Seven quantum particles joined as a network of 7 bonds: bounds from springs

Seven distinguishable particles of mass 1 move in the three-dimensional continuum at zero total momentum. They are bonded along 12, 23, 26, 34, 37, 45, 67, and H = Σpᵢ²/2mᵢ + Σ_bonds v(r), with ħ = 1. Bound the ground-state energy E for v = −1/√r and v = r.

Bounds are rounded outwards (lower ones down, upper ones up), and the constants in their formulas in the safe direction. Percentages come from the printed numbers.

If the kinetic energy is at least Σap², with each p conjugate to its bond, then E is at least the sum of the lowest levels e(a) of ap² + v. The naive split divides each particle's 1/2m equally among its bonds. Any springs kr²/2 on the bonds give a split that wastes nothing: if their ground state has ⟨r²⟩ = (3/2)D on a bond, then a = kD²/2 and p = Σₗ⟨rₗ·r⟩pₗ/⟨r²⟩ (optimized Hall–Post). In the tables D, a and e are rounded down in turn, and sums count each bond of a row. For k = 1 the normal modes' z = ω² solve (z − 2)(z² − 3z + 1)(z³ − 9z² + 23z − 14) = 0, and are 0.382, 0.885, 2, 2.62, 3.25, 4.86, so Σω = ΣD ≈ 8.60.
bonds | naive a | D | a
12 | 1/2 + 1/6 = 2/3 | 1.325392 | 0.878331
23 | 1/6 + 1/6 = 1/3 | 1.124690 | 0.632463
26 | 1/6 + 1/4 = 5/12 | 1.170290 | 0.684789
34 | 1/6 + 1/4 = 5/12 | 1.254812 | 0.787276
37 | 1/6 + 1/4 = 5/12 | 1.166075 | 0.679865
45 | 1/4 + 1/2 = 3/4 | 1.355205 | 0.918290
67 | 1/4 + 1/4 = 1/2 | 1.203244 | 0.723898

For v = −1/√r, scaling gives e(a) ≥ −0.438042/a^(1/3). The best springs obey k ∝ 1/D^(5/4), solved by iteration (0.06 s) and rounded.
bond | naive e | e at k = 1 | tuned k | D | a | e
12 | −0.5015 | −0.45741 | 0.65 | 1.62222 | 0.85526 | −0.46148
23 | −0.6318 | −0.51032 | 1 | 1.15109 | 0.66250 | −0.50249
26 | −0.5865 | −0.49697 | 0.93 | 1.21895 | 0.69091 | −0.49550
34 | −0.5865 | −0.47440 | 0.76 | 1.43486 | 0.78235 | −0.47539
37 | −0.5865 | −0.49817 | 0.94 | 1.20879 | 0.68675 | −0.49650
45 | −0.4822 | −0.45067 | 0.59 | 1.75133 | 0.90481 | −0.45290
67 | −0.5519 | −0.48786 | 0.89 | 1.26540 | 0.71255 | −0.49044
Summing over bonds gives E ≥ −3.9269 (naive), −3.37580 (k = 1) and −3.37470 (tuned k). Parabolas α + 0.0255 kr²/2 that touch v lie above it, so envelope theory gives Σα + (3/2)Σω ≤ −4.6282 + 11.5882 × √0.0255, and E ≤ −2.7777. A Gaussian with variances sD has ⟨H⟩ ≤ 2.8971/s − 5.5754/s^(1/4), so E ≤ −3.2765 at s = 2.65. Write it as exp(−ρ²/4s). Any function of this hyperradius ρ sees at most −0.64380∇² − 11.280/√ρ in 18 dimensions, the operator that reproduces those terms, so E ≤ −3.2942.
Thus −3.37470 ≤ E ≤ −3.2942. Relative to the best upper bound, the three splits fall short by 19%, 2.5% and 2.4%, and the envelope misses by 16%. Tuning the springs closes 1% of the gap left at k = 1.

For v = r, scaling gives e(a) ≥ 2.3381 a^(1/3). The best springs obey k ∝ 1/√D, solved by iteration (0.06 s) and rounded.
bond | naive e | e at k = 1 | tuned k | D | a | e
12 | 2.042 | 2.23914 | 0.9 | 1.392755 | 0.872894 | 2.23451
23 | 1.621 | 2.00697 | 1 | 1.132205 | 0.640944 | 2.01590
26 | 1.746 | 2.06086 | 0.98 | 1.184098 | 0.687023 | 2.06309
34 | 1.746 | 2.15893 | 0.93 | 1.299475 | 0.785215 | 2.15704
37 | 1.746 | 2.05590 | 0.98 | 1.179543 | 0.681747 | 2.05780
45 | 2.124 | 2.27260 | 0.89 | 1.434691 | 0.915960 | 2.27067
67 | 1.855 | 2.09936 | 0.96 | 1.224209 | 0.719370 | 2.09498
Summing over bonds gives E ≥ 12.880 (naive), 14.89376 (k = 1) and 14.89399 (tuned k). Parabolas α + 0.703 kr²/2 that touch v lie above it, so envelope theory gives Σα + (3/2)Σω ≤ 5.258 + 12.545 × √0.703, and E ≤ 15.777. A Gaussian with variances sD has ⟨H⟩ ≤ 3.1361/s + 12.547 √s, so E ≤ 14.937 at s = 0.63. Functions of its hyperradius see at most −0.69692∇² + 2.9987 ρ in 18 dimensions, so E ≤ 14.928.
Thus 14.89399 ≤ E ≤ 14.928. Relative to the best upper bound, the three splits fall short by 14%, 0.23% and 0.23%, and the envelope misses by 5.7%. Tuning the springs closes under 1% of the gap left at k = 1.